Ground state of a quantum graph with one independent loop and five Dirichlet ends

The wires are DF, HK, AO of length 2; BD, DE, EH, GI, HJ, LM, GO, JO, MO of length 3; AB, AM, BC, EG, JL, LO of length 6. On each, the Hamiltonian is −d²/dx². At an end marked O, ψ = 0. At the vertices A to M, ψ is continuous and its outgoing slopes add up to zero. Bound the lowest level λ₁.

Bounds are rounded outwards (lower ones down, upper ones up), and the tabulated energies are rounded up. Gaps come from the printed bounds.

The total length is 69, and cutting BC, DF, GI or HK would isolate a part from O, so rearrangement onto an interval with one free end gives λ₁ ≥ π²/19044 ≥ 0.000518.

The torsion function w solves −w″ = 1. Its vertex values, named after the vertices, obey Σ(own − neighbour's)/ℓ = Σℓ/2, summed over a vertex's wires, of lengths ℓ:

5A − B − M = 42
−A + 4B − C − 2D = 45
−B + C = 18
−2B + 7D − 2E − 3F = 24
−2D + 5E − G − 2H = 36
−D + F = 2
−E + 5G − 2I = 36
−2E + 7H − 2J − 3K = 24
−2G + 2I = 9
−2H + 5J − L = 36
−H + K = 2
−J + 4L − 2M = 45
−A − 2L + 5M = 36

So (A, B, C, D, E, F, G, H, I, J, K, L, M) = (15332, 44464, 52708, 44603, 37872, 45519, 19494, 32086, 21555, 19430, 33002, 16490, 12960)/458.

wire | ℓ | w, with x from the first end | maximum | ∫w | ∫w²
AB | 6 | 7666/229 + 9344x/687 − x²/2 | 97.08 at B | 409.7 | 30006
AM | 6 | 7666/229 + 1468x/687 − x²/2 | 35.76 at x = 1468/687 | 203.3 | 6914
BC | 6 | 22232/229 + 6x − x²/2 | 115.08 at C | 654.5 | 71567
BD | 3 | 22232/229 + 1100x/687 − x²/2 | 98.36 at x = 1100/687 | 294.0 | 28803
DE | 3 | 44603/458 − 2335x/687 − x²/2 | 97.39 at D | 272.4 | 24782
DF | 2 | 44603/458 + 2x − x²/2 | 99.39 at F | 197.4 | 19492
EG | 6 | 18936/229 − 1689x/458 − x²/2 | 82.69 at E | 393.8 | 26657
EH | 3 | 18936/229 − 3725x/1374 − x²/2 | 82.69 at E | 231.4 | 17884
GI | 3 | 9747/229 + 3x − x²/2 | 47.06 at I | 136.7 | 6233
HJ | 3 | 16043/229 − 10595x/1374 − x²/2 | 70.06 at H | 171.0 | 9935
HK | 2 | 16043/229 + 2x − x²/2 | 72.06 at K | 142.8 | 10194
JL | 6 | 9715/229 + 442x/229 − x²/2 | 44.29 at x = 442/229 | 253.3 | 10724
LM | 3 | 8245/229 − 1469x/1374 − x²/2 | 36.00 at L | 98.7 | 3263
AO | 2 | 7666/229 − 3604x/229 − x²/2 | 33.48 at A | 34.1 | 770
GO | 3 | 9747/229 − 5811x/458 − x²/2 | 42.56 at G | 66.1 | 1909
JO | 3 | 9715/229 − 17369x/1374 − x²/2 | 42.42 at J | 65.9 | 1897
LO | 6 | 8245/229 − 4123x/1374 − x²/2 | 36.00 at L | 126.0 | 3306
MO | 3 | 6480/229 − 3633x/458 − x²/2 | 28.30 at M | 44.7 | 866

For a positive function, the least value of −w″/w is a lower bound (Barta), so λ₁ ≥ 1/max w ≥ 0.008689. As a trial state, w gives λ₁ ≤ ∫w/∫w² ≈ 3796/275202, at most 0.01380.

Grounding one more vertex (ψ = 0 there) gives a lowest level of at most λ₂. The new torsion function peaks at 93.63 for A, 45.76 for B, 64.84 for C, 45.11 for D, 68.54 for E, 66.19 for F, 104 for G, 89.37 for H, 109.7 for I, 4431/43 for J, 98.73 for K, 110.2 for L and 109.9 for M. With D grounded it has A = 145737/7955, B = 215634/7955, C = 358824/7955, E = 200277/7955, F = 2, G = 186084/7955, H = 528921/15910, I = 443763/15910, J = 209319/7955, K = 560741/15910, L = 231294/7955, M = 178941/7955 and peaks at C, so Barta gives λ₂ ≥ 0.0221.

With more digits, the energy of w is 3795.640/275202.4 ≈ 0.013792, and its variance is 69/275202.4 − 0.013792² ≈ 6.05×10⁻⁵. Temple's bound is 0.013792 − 6.05×10⁻⁵/(0.0221 − 0.013792), so λ₁ ≥ 0.00650, no better than Barta's 0.008689. Each further step solves −v″ = w and replaces w by v. The table gives its energy and variance, and Temple's bound both with λ₂ ≥ 0.0221 and with λ₂ ≥ 0.0367, which an exact count of levels proves.

step | upper | variance | lower, with 0.0221 | with 0.0367 | smaller gap/upper | time so far
1 | 0.013793 | 6.05×10⁻⁵ | 0.00650 | 0.01115 | 19% | <1 ms
2 | 0.01275293 | 2.832×10⁻⁶ | 0.01244 | 0.01263 | 0.96% | 4 ms
3 | 0.0126684 | 2.5×10⁻⁷ | 0.012641 | 0.012657 | 0.090% | 8 ms
4 | 0.01266007 | 2.6×10⁻⁸ | 0.0126573 | 0.0126589 | 0.0092% | 10 ms